How much frustration a ferromagnet on the Cairo pentagonal lattice with centred pentagons survives, J = (−1, −0.25, J₃, −1, −0.5)

Spins 1/2 sit on the infinite Cairo pentagonal lattice with centred pentagons. Its 2D cell has ten sites (A1, A2, B1 to B4, C1 to C4), and B3(0,−1) is B3 shifted by (0,−1) cells. Each cell's 30 bonds form five symmetry classes:
class 1, J₁ = −1: A1–B1, A1–B2, A1–B3(0,−1), A1–B4, A2–B1(1,1), A2–B2(1,0), A2–B3, A2–B4 (making a connected net)
class 2, J₂ = −0.25: B1–B4(−1,0), B2–B3 (making dimers)
class 3, J₃ > 0: A1–C1, A1–C2, A1–C3, A1–C4, A2–C1, A2–C2(0,1), A2–C3(1,1), A2–C4(1,0) (spokes, making a connected net)
class 4, J₄ = −1: B1–C3, B2–C4, B3–C2(0,1), B4–C1 (spokes, making dimers)
class 5, J₅ = −0.5: B1–C2(−1,0), B1–C4, B2–C1, B2–C3(0,1), B3–C1, B3–C3(0,1), B4–C2, B4–C4(1,0) (spokes, making squares)
H = Σ J Sᵢ·Sⱼ counts each bond once, with ħ = 1. Bound J₃*, the largest J₃ at which the fully polarized state is a ground state.

Bounds are rounded outwards (lower ones down, upper ones up), and a tiny safety margin can shift even round values. Gaps come from the printed bounds.

Let p₁, p₂, p₃, p₄, p₅ average the singlet projector Π = 1/4 − S·S by class. A cell's energy exceeds the polarized state's by 8p₁ + 0.5 p₂ − 8J₃p₃ + 4p₄ + 4p₅. Three spins obey aΠ₁₂ + bΠ₂₃ ≥ Π₁₃/(1/a + 1/b) for a, b > 0, like conductances in series. The path A1–B4–C1 spans a class-3 bond. Sharing each ferromagnetic coupling among that path's symmetry copies gives 1 to its one class-1 bond and 1/2 to its one class-4 bond. So J₃* ≥ 1/(1 + 2) = 1/3.

To test a magnon, tilt the spins by small angles proportional to u = 0, 0, 1, 1, 1, 1, 2, 2, 2, 2 on A1, A2, B1, B2, B3, B4, C1, C2, C3, C4 in every cell. A bond's Π is then proportional to (Δu)², and by class Σ(Δu)² is 8 × 1² = 8, 0, 8 × 2² = 32, 4 × 1² = 4 and 8 × 1² = 8. So J₃* ≤ (8 + 4 + 0.5 × 8)/32 = 1/2 = 0.5.

A search for compact bound states of two, three or four magnons found none that beats one magnon.

Spread the coefficients of 8p₁ + 0.5 p₂ − 8J₃p₃ + 4p₄ + 4p₅ over a cluster to make an operator W, perhaps with added terms whose weights cancel over equivalent places. If W ≥ 0, then summing its symmetry copies shows that no state lies below the polarized one, so J₃* ≥ J₃. Here is one of 12 clusters tried with tuned weights, the best trade-off of bound and simplicity in its size range:
I, C1 with four of its five neighbours and two further sites: C1, B2, B3, A1, A2, C4, C2(0,1)
The table has the best J₃ at which a search by Newton's method certified each, to 0.001, with the number of free weights in brackets.
cluster | sites | equal weights | tuned weights | added pair terms | added four-site terms | gap relative to 0.500 | seconds
I | 7 | 0.499 | 0.499 (1) | none free | none free | 0.20% | <0.1

At J₃ = 0.49, number the sites of I from 1 to 7 and share out these weights evenly:
Π, class 1, total 8: 8 over 2–4, 3–5
Π, class 2, total 0.5: 0.5 over 2–3
Π, class 3, total −3.92: −2 over 1–4, 1–5; −1.92 over 4–6, 5–7
Π, class 4, total 4: 4 over 2–6, 3–7
Π, class 5, total 4: 4 over 1–2, 1–3
Interval Cholesky factorization proves W ≥ 0.032 outside the polarized multiplet, where it vanishes, so J₃* ≥ 0.49. The table's 0.499 comes from a separate certificate at that J₃, with equal weights.

The best lower bound is the table's entry for I with equal weights, whose certificate isn't printed. So 0.499 ≤ J₃* ≤ 0.500. The two sides are only 0.001 apart.